Is KrHKr⁺ linear or bent?

Let ρ be the departure of the Kr–H–Kr angle of KrHKr⁺ from 180°, in radians, and model the bend as motion in a whole plane with radius ρ. In cm⁻¹,

H = −15.7∇² + V, V = 4220ρ² + 900ρ⁴.

V was fitted to CCSD(T)/def2-TZVPP energies along a relaxed scan to ρ = 0.8 (rms error 0.9 cm⁻¹), and K = 15.7 comes from the mass-weighted length of that path's inner part; the rounded numbers define H. Its levels E(n, ℓ) have n radial nodes and angular momentum ℓ. Bound γ = 1 − 4[E(0,1) − E(0,0)]/[E(1,0) − E(0,0)], which is −1 for a harmonic linear molecule and +1 for a rigidly bent one. All claims are about this model, not about experiment.

Bounds, including derived ones, are rounded outwards (lower ones down, upper ones up). Slacks come from the printed numbers.

V is lowest at 180°, with harmonic quantum 2√(15.7·4220) = 514.8. Put t = ρ². The uncertainty relation in sector ℓ is ⟨−∇²⟩⟨t⟩ ≥ (ℓ + 1)², so a line under V(t) gives a bound. V exceeds its tangent at t = b by 900(t − b)². For ℓ = 0, b = 0.06 gives −3.24 + 2√(15.7·4328), so E(0,0) ≥ 518.1. For ℓ = 1, b = 0.1 gives −9.00 + 4√(15.7·4400), so E(0,1) ≥ 1042.3. For ℓ = 2, b = 0.2 gives −36.00 + 6√(15.7·4580), so E(0,2) ≥ 1572.9.

From above, the radial function ρ^p exp(−kt) has ⟨tʲ⟩ = (p + 1)…(p + j)/(2k)ʲ and kinetic energy 2Kk(1 + ℓ²/p), or 2Kk at ℓ = 0. For ℓ = 0, p = 0 and k = 8.4 give kinetic energy 263.7600 and ⟨V⟩ = 251.1905 + 6.3776, so E(0,0) ≤ 521.329. For ℓ = 1, p = 1 and k = 8.5 give kinetic energy 533.8000 and ⟨V⟩ = 496.4706 + 18.6851, so E(0,1) ≤ 1048.956. For ℓ = 2, p = 2 and k = 8.59 give kinetic energy 809.178 and ⟨V⟩ = 736.903 + 36.591, so E(0,2) ≤ 1582.673.

Barta's bound, the least local energy Hψ/ψ of a nodeless radial function, can follow the shape of V. The function exp(−11.1573t)(1 + 0.304t)^9.4 has local energy

(521.221 + 320.033t − 5.26198t² + 214.717t³ + 83.1744t⁴)/(1 + 0.304t)²,

which dips to 521.2212 at t = 0 and 521.2159 at t = 0.12. The table gives its minimum, checked by Sturm's theorem, and each bound's slack, which is its distance to the opposite bound in the last row of the final table, relative to the zero-point energy 521.3.

ℓ | Barta's function | bound | slack | slack of the tangent | slack from above
0 | exp(−11.1573t)(1 + 0.304t)^9.4 | 521.215 | 0.018% | 0.62% | 0.0038%
1 | ρ exp(−11.6903t)(1 + 0.257t)^13 | 1048.66 | 0.047% | 1.3% | 0.010%
2 | ρ² exp(−12.5016t)(1 + 0.216t)^19 | 1582.09 | 0.093% | 1.9% | 0.019%

E(1,0) has a node, so Barta's bound does not reach it. Write V = −70.56 + 4724ρ² + 900(ρ² − 0.28)², and replace the square of R = ρ² − 0.28 by RPR ≤ R², where P projects on N states of the oscillator in front, as Bazley and Fox do. That lowers every level and leaves a finite matrix. With Ritz values from above, in N + 1 states:

N | E(0,0) | E(0,1) | E(0,2) | E(1,0) | γ | time
1 | [518.4, 521.4] | [1043.0, 1049.0] | [1573.6, 1582.7] | [1566, 1589] | [−1.032, −0.948] | 10 ms
2 | [521.3061, 521.3094] | [1048.8994, 1048.9030] | [1582.5708, 1582.5731] | [1576, 1589] | [−1.001, −0.976] | 10 ms
3 | [521.30909, 521.30930] | [1048.9021, 1048.9030] | [1582.5710, 1582.5731] | [1588.7508, 1588.7544] | [−0.977042, −0.977029] | 10 ms
4 | [521.30929, 521.30930] | [1048.9029, 1048.9030] | [1582.5729, 1582.5730] | [1588.7511, 1588.7544] | [−0.977040, −0.977033] | 10 ms
5 | [521.30929, 521.30930] | [1048.9029, 1048.9030] | [1582.5729, 1582.5730] | [1588.7543, 1588.7544] | [−0.977034, −0.977033] | 10 ms

So in this model KrHKr⁺ is close to the linear limit. E(1,0) − E(0,2), which is zero for an oscillator, lies in [6.1813, 6.1815]; first order in 900ρ⁴ gives 2·900·15.7/4220 = 6.70.

Gaps and ratios use the printed bounds unless stated. Intermediate decimals and uncertified values are each rounded from full precision. The verdict uses the row N = 5.